From D towards DQG, one inequality at a time: phosphole (C₄H₅P) with P–H3 at 1.7 Å, (8e, 8o)

The model geometry is Cs, with these bond lengths in Å: C1–C2, C3–C4 1.35; C1–C4 1.44; C2–P, C3–P 1.80; C1–H1, C4–H5 1.08; C2–H2, C3–H4 1.08; P–H3 1.40. Angles: C3–P–C2 89°, H3–P–C2 97°, H2–C2–P 123°, H1–C1–C2 124°. Dihedrals: C3–P–C2–C1 7°, H2–C2–P–C3 −179°, H1–C1–C2–P 176°, H3–P–C2–C1 about 104°. From there P–H3 is set to 1.7 Å, the pieces moving rigidly. H is the Coulomb Hamiltonian of 8 electrons in the 8 natural orbitals of a ¹A′ CASSCF/6-31G solution, with 18 inner orbitals (12 a′, 6 a″) kept full. This finite model is defined by its integrals in double precision, and its lower bounds say nothing about the continuum.

Orbitals (Cs labels; main atomic weights):
1 (a′): σ(C–P); P 3p 54%, C2/C3 2p 33%
2 (a″): σ(C–P); C2/C3 2p 44%, P 3p 40%
3 (a″): π(C1–C2, C3–C4); C2/C3 2p 72%, C1/C4 2p 27%
4 (a′): σ(P–H3); H3 1s 47%, P 3p 45%
5 (a′): mixed; C2/C3 2p 38%, H3 1s 26%, C1/C4 2p 22%
6 (a′): π*(C–P); P 3p 39%, C2/C3 2p 27%, H3 1s 24%
7 (a″): σ*(C–P); P 3p 55%, C2/C3 2p 27%
8 (a′): σ*(C–P); P 3p 33%, C2/C3 2p 31%, C2/C3 2s 16%

The determinant Φ with occupations |22220000⟩ lies at −494.9284 hartree. E is H's lowest singlet eigenvalue, in millihartree (mEh) from there, and −E will be called the correlation energy. Starting from the D lower bound, how much does each short violated inequality of type Q or G buy?

Energy bounds are rounded outwards (lower ones down, upper ones up). The gaps and percentages that follow come from the printed numbers.

⟨H⟩ is linear in the one- and two-electron density matrices (the moments), so its minimum under conditions that every state obeys is a lower bound, here certified in interval arithmetic. The minimizing moments are called the optimum. With annihilators a, occupations n = a†a and their total N, ⟨B†B⟩ ≥ 0 for any linear combination B of monomials aa (D), a†a† (Q) or a†a (G). The moments are spin-invariant, and obey the sum rules ⟨X(N − 8)⟩ = ⟨XS_z⟩ = 0 for X = 1 or a†a.

Full CI (900 ¹A′ functions) gives a state Ψ with the leading weights |22220000⟩ 0.918, |22201100⟩ 0.012, |22022000⟩ 0.010, |22202000⟩ 0.0092, |22021100⟩ 0.0091, |11220011⟩ 0.0066 and occupations 1.978, 1.971, 1.942, 1.941, 0.072, 0.045, 0.027, 0.025. Ψ proves E ≤ −84.11 and is numerically exact, so a lower bound's gap to that is its own slack. D gives E ≥ −2811.5, a gap of 3243% of the correlation energy, and DQG gives E ≥ −93.33 (11%, in 0.3 s). Each step below finds a few monomials that expose a violation in the last optimum, imposes the condition on all their combinations (a small block of its matrix), and minimizes again. Progress is given as a share of the way from D to DQG. Moments are uncertified, and those of the D optimum include the occupations 3.297, 3.503, 0.054, 0.223, 0.016, 0.006, 0.443, 0.458.

Step 1. The optimum violates G on orbitals 1, 2 [σ(C–P)]. Take B₁ = a†₁↑a₂↓ and B₂ = a†₂↑a₁↓.
rounded mean of | Ψ | D
B₁†B₁ = (1−n₁↑)n₂↓ = n₂↓ − n₁↑n₂↓ | 0.007 | −0.399
B₂†B₂ = n₁↓(1−n₂↑) = n₁↓ − n₁↓n₂↑ | 0.011 | −0.502
B₁†B₂ = a†₂↓a₁↑a†₂↑a₁↓ = −a†₂↑a†₂↓a₁↓a₁↑ | −0.004 | 3.582
The last column's −0.502 for B₂ is already impossible, and the cross term makes it worse. For B = B₁ − B₂, ⟨B†B⟩ = −0.399 − 0.502 − 2×3.582 = −8.065, against 0.026 in Ψ. Then E ≥ −2114.9, up by 696.6, and 26% of the way.

Step 2. The optimum violates G on orbitals 1, 2 [σ(C–P)] and 4 [σ(P–H3)]. Take B₁ = a†₁↑a₂↑ and B₂ = a†₂↓a₄↓.
rounded mean of | Ψ | after step 1
B₁†B₁ = (1−n₁↑)n₂↑ = n₂↑ − n₁↑n₂↑ | 0.011 | −0.142
B₂†B₂ = (1−n₂↓)n₄↓ = n₄↓ − n₂↓n₄↓ | 0.014 | −0.729
B₁†B₂ = a†₂↑a₁↑a†₂↓a₄↓ = a†₂↑a†₂↓a₄↓a₁↑ | 0.001 | −2.257
The last column's −0.729 for B₂ is already impossible, and the cross term makes it worse. For B = B₁ + B₂, ⟨B†B⟩ = −0.142 − 0.729 − 2×2.257 = −5.385, against 0.027 in Ψ. Then E ≥ −1887.3, up by 227.6, and 34% of the way.

Step 3. The optimum violates Q on orbital 4 [σ(P–H3)]. For B = a†₄↑a†₄↓, B†B = (1−n₄↑)(1−n₄↓) = 1 − n₄↑ − n₄↓ + n₄↑n₄↓ has the mean 0.027 in Ψ, but −0.904 in that optimum. Then E ≥ −1851.5, up by 35.8, and 35% of the way.

Step 4. The optimum violates G on orbitals 1, 2 [σ(C–P)], 3 [π(C1–C2, C3–C4)] and 4 [σ(P–H3)]. Take B₁ = a†₁↑a₄↑ and B₂ = a†₂↓a₃↓.
rounded mean of | Ψ | after step 3
B₁†B₁ = (1−n₁↑)n₄↑ = n₄↑ − n₁↑n₄↑ | 0.011 | −0.370
B₂†B₂ = (1−n₂↓)n₃↓ = n₃↓ − n₂↓n₃↓ | 0.013 | −0.370
B₁†B₂ = a†₄↑a₁↑a†₂↓a₃↓ = −a†₂↓a†₄↑a₃↓a₁↑ | 0.000 | −0.903
The last column's −0.370 for B₁ is already impossible, and the cross term makes it worse. For B = B₁ + B₂, ⟨B†B⟩ = −0.370 − 0.370 − 2×0.903 = −2.546, against 0.024 in Ψ. Then E ≥ −1795.9, up by 55.6, and 37% of the way.

Step 5. The optimum violates G on orbitals 1, 2 [σ(C–P)] and 3 [π(C1–C2, C3–C4)]. Take B₁ = a†₂↓a₁↓ and B₂ = a†₁↑a₃↑.
rounded mean of | Ψ | after step 4
B₁†B₁ = n₁↓(1−n₂↓) = n₁↓ − n₁↓n₂↓ | 0.014 | −0.024
B₂†B₂ = (1−n₁↑)n₃↑ = n₃↑ − n₁↑n₃↑ | 0.010 | −0.241
B₁†B₂ = a†₁↓a₂↓a†₁↑a₃↑ = −a†₁↑a†₁↓a₃↑a₂↓ | −0.001 | 0.932
The last column's −0.241 for B₂ is already impossible, and the cross term makes it worse. For B = B₁ − B₂, ⟨B†B⟩ = −0.024 − 0.241 − 2×0.932 = −2.129, against 0.026 in Ψ. Then E ≥ −1741.9, up by 54.0, and 39% of the way.

Step 6. The optimum violates G on orbitals 1 [σ(C–P)] and 3 [π(C1–C2, C3–C4)]. For B = a†₁↑a₃↓, B†B = (1−n₁↑)n₃↓ = n₃↓ − n₁↑n₃↓ has the mean 0.009 in Ψ, but −0.733 in that optimum. Then E ≥ −1720.5, up by 21.4, and 40% of the way.

Step 7. The optimum violates G on orbitals 1, 2 [σ(C–P)] and 7 [σ*(C–P)]. Take B₁ = a†₇↑a₁↑ and B₂ = a†₂↑a₁↑.
rounded mean of | Ψ | after step 6
B₁†B₁ = n₁↑(1−n₇↑) = n₁↑ − n₁↑n₇↑ | 0.981 | 0.323
B₂†B₂ = n₁↑(1−n₂↑) = n₁↑ − n₁↑n₂↑ | 0.014 | 0.000
B₁†B₂ = −n₁↑a†₂↑a₇↑ | 0.000 | −0.853
In the last column B₂ has a mean square of about zero, which by Cauchy–Schwarz leaves no room for such a cross term. For B = B₁ + B₂, ⟨B†B⟩ = 0.323 + 0.000 − 2×0.853 = −1.383, against 0.995 in Ψ. Then E ≥ −1664.9, up by 55.6, and 42% of the way.

Step 8. The optimum violates G on orbitals 2 [σ(C–P)] and 3 [π(C1–C2, C3–C4)]. For B = a†₂↑a₃↓, B†B = (1−n₂↑)n₃↓ = n₃↓ − n₂↑n₃↓ has the mean 0.012 in Ψ, but −0.600 in that optimum. Then E ≥ −1634.7, up by 30.2, and 43% of the way.

Step 9. The optimum violates Q on orbitals 1, 2 [σ(C–P)] and 3 [π(C1–C2, C3–C4)]. Take B₁ = a†₁↑a†₃↑ and B₂ = a†₁↑a†₂↑.
rounded mean of | Ψ | after step 8
B₁†B₁ = (1−n₁↑)(1−n₃↑) = 1 − n₁↑ − n₃↑ + n₁↑n₃↑ | 0.001 | −0.152
B₂†B₂ = (1−n₁↑)(1−n₂↑) = 1 − n₁↑ − n₂↑ + n₁↑n₂↑ | 0.000 | −0.166
B₁†B₂ = −(1 − n₁↑)a†₂↑a₃↑ | 0.000 | −0.535
The last column's −0.166 for B₂ is already impossible, and the cross term makes it worse. For B = B₁ + B₂, ⟨B†B⟩ = −0.152 − 0.166 − 2×0.535 = −1.388, against 0.001 in Ψ. Then E ≥ −1556.2, up by 78.5, and 46% of the way.

Step 10. The optimum violates G on orbitals 1 [σ(C–P)] and 4 [σ(P–H3)]. Take B₁ = a†₄↑a₄↓ and B₂ = a†₁↑a₄↓.
rounded mean of | Ψ | after step 9
B₁†B₁ = (1−n₄↑)n₄↓ = n₄↓ − n₄↑n₄↓ | 0.002 | −0.122
B₂†B₂ = (1−n₁↑)n₄↓ = n₄↓ − n₁↑n₄↓ | 0.010 | −0.230
B₁†B₂ = −n₄↓a†₁↑a₄↑ | 0.002 | −0.958
The last column's −0.230 for B₂ is already impossible, and the cross term makes it worse. For B = B₁ + B₂, ⟨B†B⟩ = −0.122 − 0.230 − 2×0.958 = −2.268, against 0.016 in Ψ. Then E ≥ −1528.0, up by 28.2, and 47% of the way.

Some later steps, taken in the same way:
step | type | the block's lowest eigenvalue | E ≥ | of the way | gap over −E
15 | G | −0.57 | −1330.3 | 54% | 1482%
20 | G | −0.48 | −1200.1 | 59% | 1327%
30 | Q | −0.26 | −1025.3 | 66% | 1119%
40 | G | −0.35 | −901.7 | 70% | 972%

At step 10, withdrawing the block of step 1, 2, 3, 4, 5, 6, 7, 8, 9 or 10 would cost 158.4, 50.0, 165.1, 1.5, 22.1, 64.4, 136.4, 23.8, 98.3 or 28.2 mEh. After step 40, the whole matrices still have an eigenvalue of −0.86 in Q and −3.0 in G.